Frustrating spins 1/2 and 3/2 on an 8-site fragment of the face-centred cubic lattice

Sites 1, 2, 3, 4, 7, 8 have spin s = 1/2; sites 5, 6 have spin s = 3/2. H = Σ J Sᵢ·Sⱼ over 12 bonds:
J = 1 on 1–4, 2–7, 3–4, 4–5, 4–6, 5–7, 6–7, 7–8
J = x on 1–3, 1–6, 2–5, 2–8
As x rises from 0, bound the first point x* at which the ground state's total spin changes.

Bounds are rounded outwards (lower ones down, upper ones up), and the intercepts and slopes of the states' lines are rounded up. Percentages come from the printed bounds.

Write H = A + xB. For x ≤ 0, Lieb–Mattis applies to the sublattices {1,2,3,5,6,8} and {4,7}, of spins 4×1/2 + 2×3/2 = 5 and 2×1/2 = 1, so S = 4. Let E be the lowest energy with S = 4, and F that of the other 6 sectors. Certified diagonalization (<0.1 s) gives, at x = 0:
S | multiplets | energy ≥ | slope ⟨B⟩ ≤
0 | 20 | −3.001 | −1.499
1 | 49 | −3.638 | −0.536
2 | 55 | −4.175 | 0.442
3 | 42 | −4.601 | 1.211
4 | 22 | −4.981 | 1.967
5 | 7 | −0.887 | 1.975
6 | 1 | 3.999 | 2.001

Split B into solvable pieces, with S(…) summing spins:
  S₁·S(3,6) ≥ −(1/2)×(2 + 1) = −1.5; likewise S₂·S(5,8)
So B ≥ −2×1.5 = −3. By Weyl, F ≥ −4.601 − 3x while E's state at x = 0 gives E ≤ −4.98 + 1.967x, so x* ≥ 0.379/4.967 ≥ 0.0763.

E and F are concave, so they lie above their chords and below their states' lines ⟨A⟩ + x⟨B⟩. The spin holds while one of E's lines is under F's chords, and has changed once one of F's lines is under E's chords. A coarse scan first finds the spin changed at x = 0.5, so start there.
x = 0.5: E ≥ −4.003 with line −4.974 + 1.944x, and F ≥ −5.424 (S = 2) with line −3.948 − 2.949x.
  −4.98 + 1.967x minus F's chord is −0.379 at 0 and 1.4275 at 0.5, so x* ≥ 0.5×0.379/1.8065 ≥ 0.10.
  −3.948 − 2.949x minus E's chord is 1.033 at 0 and −1.4195 at 0.5, so x* ≤ 0.5×1.033/2.4525 ≤ 0.22.
x = 0.15: E ≥ −4.687 with line −4.98 + 1.962x, and F ≥ −4.568 (S = 3) with line −4.52 − 0.312x.
  [0, 0.15] is safe: at worst, at 0.15, −4.685 < −4.568.
  −4.98 + 1.962x minus F's chord is −0.1177 at 0.15 and 1.425 at 0.5, so x* ≥ 0.15 + 0.35×0.1177/1.5427 ≥ 0.176.
  −4.52 − 0.312x minus E's chord is 0.1202 at 0.15 and −0.673 at 0.5, so x* ≤ 0.15 + 0.35×0.1202/0.7932 ≤ 0.204.
x = 0.22: E ≥ −4.5492 with line −4.98 + 1.9588x, and F ≥ −4.6059 (S = 2) with line −3.9743 − 2.8703x.
  −4.98 + 1.9588x minus F's chord is −0.11818 at 0.15 and 0.056836 at 0.22, so x* ≥ 0.15 + 0.07×0.11818/0.175016 ≥ 0.1972.
  −4.52 − 0.312x minus E's chord is 0.1202 at 0.15 and −0.03944 at 0.22, so x* ≤ 0.15 + 0.07×0.1202/0.15964 ≤ 0.2028.
x = 0.2: E ≥ −4.5884 with line −4.9802 + 1.9595x, and F ≥ −4.5855 (S = 3) with line −4.5087 − 0.3833x.
  [0.15, 0.2] is safe: at worst, at 0.2, −4.588 < −4.586.
  −4.9802 + 1.9595x minus F's chord is −0.0028 at 0.2 and 0.05679 at 0.22, so x* ≥ 0.2 + 0.02×0.0028/0.05959 ≥ 0.2009.
  −4.5087 − 0.3833x minus E's chord is 0.00304 at 0.2 and −0.043826 at 0.22, so x* ≤ 0.2 + 0.02×0.00304/0.046866 ≤ 0.2013.

So 0.2009 ≤ x* ≤ 0.2013. The width is 0.20% of the lower end, and Weyl's bound reached 38% of that end. To first order in x, S = 3 would cross at (−4.601 + 4.981)/(1.967 − 1.211) ≈ 0.503. Classical spins start to cant near 0.200. Further diagonalization finds a ground state with S = 3 at x = 0.202; S = 2 at x = 0.5, 1, 1.5, 2, 3, 5 and 10.